Delsarte–Yudin and Cohn–Woo three-point bounds for 47 particles on the sphere S¹⁰ with the Yukawa repulsion exp(−3r)/r

N = 47 classical particles lie on the unit sphere in ℝ¹¹, and r is the chord between two. The energy E sums exp(−3r)/r over all 1081 pairs, and E₀ is its minimum.

Bounds are rounded outwards (lower ones down, upper ones up). The percentages that pairs and triples leave or close come from the printed bounds.

Write exp(−3r)/r as f(t), with t = x·y = 1 − r²/2. The zonal polynomials of S¹⁰ are P₁ = t, P₂ = (11t² − 1)/10, P₃ = (13t³ − 3t)/10, P₄ = (65t⁴ − 26t² + 1)/40, … By the addition theorem, each structure factor S_k = 1 + (2/47) Σ_pairs P_k(t) is a sum of squares. For h = Σ c_k P_k,
E = 1104.5 c₀ − 23.5 h(1) + Σ_pairs (f − h) + 23.5 Σ_(k≥1) c_k S_k,
so E₀ ≥ 1104.5 c₀ − 23.5 h(1) if h ≤ f and c₁, c₂, … ≥ 0.

Where should h touch f? The uniform moments are ⟨t^j⟩ = 0, 1/11, 0, 3/143, … If S₁ to S_m vanished, a particle's 46 partners would have Σ t^j = 47⟨t^j⟩ − 1 = −1, 36/11, −1, −2/143, … up to j = m. Rule m, the Gauss or Radau quadrature for these sums, puts w partners at each root t of a polynomial. As f's derivatives are nonnegative, its Hermite interpolant there is an h ≤ f. Each has c_k ≥ 0, and proves E₀ ≥ 23.5 Σ w f. The last column is the rule's own 1 + Σ w P_(m+1)(t), which no real configuration can make negative. All entries are calculated from the unrounded t and w.
m | polynomial | t (w) | f(t) | lower bound | S_(m+1)
1 | 46t + 1 | −0.022 (46) | 0.009602 | 10.37 | −3.6
2 | (t + 1)(99t − 5) | −1 (3.16), 0.051 (42.84) | 0.001239, 0.01162 | 11.79 | −2.8
3 | 77t² + 22t − 5 | −0.435 (13.46), 0.149 (32.54) | 0.003663, 0.01532 | 12.8687 | 0.83
At m = 4 the rule needs w = −2.0 at t = −1. Rule 3 has S₅ = 1.7, S₆ = 1.0, S₇ = 0.68, S₈ = 1.0, S₉ = 1.1, and nothing negative up to k = 16, so by duality those degrees add nothing.

For an explicit h of degree 3, round the nodes to −0.45, −0.45, 0.15, 0.15 (doubled where h is tangent). Calculated unrounded and shown to 8 decimals, f's divided differences are
order 0: 0.00354871, 0.00354871, 0.015347, 0.015347
order 1: 0.00747531, 0.01966381, 0.04433947
order 2: 0.02031416, 0.0411261
order 3: 0.03468657
h = 0.00354871 + 0.00747531(t + 0.45) + 0.02031416(t + 0.45)² + 0.03468657(t + 0.45)²(t − 0.15)
= 0.00997261 + 0.0280994t + 0.04632908t² + 0.03468657t³
= 0.01418435 + 0.03610399 P₁ + 0.04211735 P₂ + 0.02668197 P₃.
Here f − h = (t + 0.45)²(t − 0.15)² f⁽⁴⁾(ξ)/24 ≥ 0, h(1) = 0.11908766 and E₀ ≥ 12.868.

Could real particles follow rule 3? Call its shells A, B. The polynomials ℓ_a = Σ ℓ_ak P_k that are 1 on shell a and 0 on the others are 0.2555 − 1.7115 P₁, 0.7445 + 1.7115 P₁. Sums of their products would be uniform averages, so a pair in shell c, at t, would carry 47 Σ ℓ_ak ℓ_bk P_k(t)/n_k − ℓ_a(1)δ_bc − ℓ_b(1)δ_ac triangles with the other sides a and b, where n_k = 1, 11 counts harmonics. The table uses the unrounded t and ℓ.
ab on c | Gram determinant | count
AA on A | 0.268 | 0.536
AB on A | 0.656 | 11.929
BB on A | 0.747 | 20.607
AA on B | 0.656 | 4.936
AB on B | 0.747 | 8.528
BB on B | 0.94 | 23.008
The counts aren't all integers. About one particle, each of its B partners would see others at azimuthal cosines −0.468 (×8.528), 0.13 (×23.008), so (from the unrounded values) their structure factors on S⁹ would start 0, 0, 0.24, 1.02, 1.58, 0.93.

For three distinct particles x, y, z let u = x·y, v = x·z, p = y·z − uv and q = (1 − u²)(1 − v²). The zonal polynomials of the azimuths about x become Q₀ = 1, Q₁ = p, Q₂ = (10p² − q)/9, Q₃ = (4p³ − pq)/3, Q₄ = (56p⁴ − 24p²q + q²)/33, Q₅ = (224p⁵ − 140p³q + 15pq²)/99, … Averaged over triples, M_k[i, j] = 45⟨u^i v^j Q_k⟩ + ⟨u^(i+j) (1 − u²)^k⟩ is positive semidefinite, by the same addition theorem, and the Gram determinant requires q ≥ p². A semidefinite program adds this up to total degree D, and interval arithmetic verifies its bound.
D | moments | nearest shells t (w) with w > 0.06, uncertified | lower bound | seconds
6 | 22 | −0.43 (13.5), 0.15 (32.5) | no gain | 0.4
8 | 40 | −0.43 (13.5), 0.15 (32.5) | no gain | 0.6
10 | 66 | −0.43 (13.5), 0.15 (32.5) | no gain | 1.1
12 | 101 | −0.43 (13.5), 0.15 (32.5) | no gain | 2.6

The best of 1000 numerical descents has, numerically, 5 kinds of site (24 + 8 + 8 + 6 + 1), with t from −0.521 to 0.361. Its verified energy gives 12.8687 ≤ E₀ ≤ 12.9405. Random positions average 17.736, so the correlation energy (the amount that the upper bound saves) is 4.796. Pairs alone leave 1.5% of the correlation energy. Triples close 0% of that at D = 6, 0% at D = 8, 0% at D = 10 and 0% at D = 12, leaving 1.5%.